The Hartree–Fock weight in 3-aminopyrrole, from energy moments

3-Aminopyrrole, C₄H₆N₂, is the planar ring NH–CH–C(NH₂)–CH–CH, numbered 1 to 5 in that order, with N6 on C3. The ring atoms lie on a circle in the yz plane, with z pointing from its centre to N1 and numbers increasing from +z towards +y, and outside bonds are radial (120° angles within substituents). It has N1–C2 = 1.38, C2–C3 = 1.40, C3–C4 = 1.43, C4–C5 = 1.39, C5–N1 = 1.36, C3–N6 = 1.38, N–H = 1.01 and C–H = 1.09 Å. Ĥ is the Coulomb Hamiltonian of 8 π electrons (36 more are frozen) in 6 orbitals: π₁² π₂² π₃² π₄² of Hartree–Fock (RHF) in cc-pVDZ, and the 2 virtual π combinations closest to the STO-3G space. Its rounded integrals define a finite-basis problem, not the continuum one. Energies are in mEh, with totals counted from E(RHF) = −263.849 Eh. The Fock levels are π₁ −560 (40% on N1), π₂ −457 (61% on N6), π₃ −307 (50% on C4), π₄ −254 (40% on C2), π₅ 303 (38% on C5) and π₆ 395 (44% on C3). Percentages are uncertified weights of orbitals on atoms and, below, of vectors in excitations i → a of the RHF determinant (only the largest are listed).

ψ is the lowest of 105 ¹A′ states (in Cs), with energy E₀. Bound w = |⟨Φ|ψ⟩|², for the RHF determinant Φ, from its Lanczos coefficients a_k (diagonal) and b_k, which encode its energy moments, and a sharp floor under the second level. Bounds are rounded outwards. Widths are taken from the printed bounds; other table entries, intermediate steps and diagnostics use unrounded values.

As exceptions, (V/D)², the share of the variance and the share of the slack come from the printed numbers.

The second ¹A′ level (28% π₄ → π₅), rounded down, is β = 258. A verified Cholesky factorization of Ĥ − β plus a rank-one term proves that only ψ lies below it (this step needs the whole matrix, and is not timed below). So w is Φ's whole weight below 258. These are the heaviest excitations in ψ, each with the norm V and mean energy D of its part of ĤΦ, and the first-order weight (V/D)² (all uncertified):
excitation | coupling V | energy D | (V/D)² | weight in ψ
π₄² → π₅² | 69 | 729 | 0.0090 | 0.0097
π₃² → π₅² | 70 | 781 | 0.0080 | 0.0063
π₃ π₄ → π₅ π₆ | 61 | 824 | 0.0055 | 0.0053
π₃² → π₅ π₆ | 38 | 864 | 0.0019 | 0.0038
π₄² → π₅ π₆ | 34 | 791 | 0.0018 | 0.0037

Their V² make up 41% of the variance, b₁² = 196.96². With a₁ = 0, Cantelli's inequality gives w ≥ 258²/(258² + 196.96²) ≈ 0.631. Next, a₂ = 911.94, so the Ritz values are 455.97 ∓ √(455.97² + 196.96²) = −40.72 and 952.66. As E₀ is below the first, averaging (Ĥ − 952.66)² in Φ gives w ≤ (196.96² + 952.66²)/993.38² ≈ 0.960 (Gauss). For the other side, the pivots of the Lanczos matrix minus β start from d₁ = −258, with d₂ = 911.94 − 258 + 196.96²/258 = 804.3. Closing the chain with a* = β + b₂²/d₂ = 258 + 346.41²/804.3 = 407.2 makes β an eigenvalue, with the levels −54.9, 258 and 1116 (Gauss–Radau) and the lowest eigenvector (1, −0.2785, 0.2088). No spectrum with these moments has less weight below β (Chebyshev–Markov–Stieltjes), so w ≥ 1/(1 + 0.2785² + 0.2088²) ≈ 0.891.

Repeating this for 7 steps (0.3 ms to find a_k and b_k), the lowest levels also enclose E₀ (Lehmann, Ritz). The last column uses the uncertified w = 0.94491:
k | a_k | b_k | d_k | a* | E₀ ≥ | E₀ ≤ | w ≥ | w ≤ | width/(1 − w)
1 | 0 | 197 | −258 | 108 | −150.4 | 0 | 0.631 | 1 | 6.7
2 | 912 | 346 | 804 | 407 | −54.9 | −40.7 | 0.891 | 0.960 | 1.3
3 | 1401 | 603 | 994 | 624 | −47.0 | −44.4 | 0.932 | 0.949 | 0.31
4 | 1673 | 610 | 1049 | 613 | −45.57 | −45.11 | 0.9424 | 0.9460 | 0.065
5 | 1536 | 525 | 924 | 557 | −45.323 | −45.250 | 0.94447 | 0.94517 | 0.013
6 | 1563 | 851 | 1007 | 977 | −45.292 | −45.270 | 0.94478 | 0.94502 | 0.0044
7 | 1767 | 635 | 790 | 768 | −45.2837 | −45.2787 | 0.944875 | 0.944941 | 0.0012

At k = 3, 76% of the slack is in the lower bound, whose spectrum puts 0.027 at 258. The true second level has 3.1×10⁻⁶, and the heaviest excited levels have 0.0084 at 578 (43% π₄² → π₅²), 0.012 at 634 (15% π₃ π₄ → π₅²) and 0.0061 at 967 (26% π₂ π₃ → π₅ π₆), uncertified. Lowering β to 106 or 15 would leave w ≥ 0.899 or 0.735. Knowing E₀ = −45.28 would give Eckart's w ≥ 258/303.28 ≈ 0.850, and Gordon's w ≤ 1/(1 + (45.28/196.96)²) ≈ 0.950, and then [0.9361, 0.9458] at k = 2, [0.9433, 0.9451] at k = 3 and [0.94462, 0.94496] at k = 4.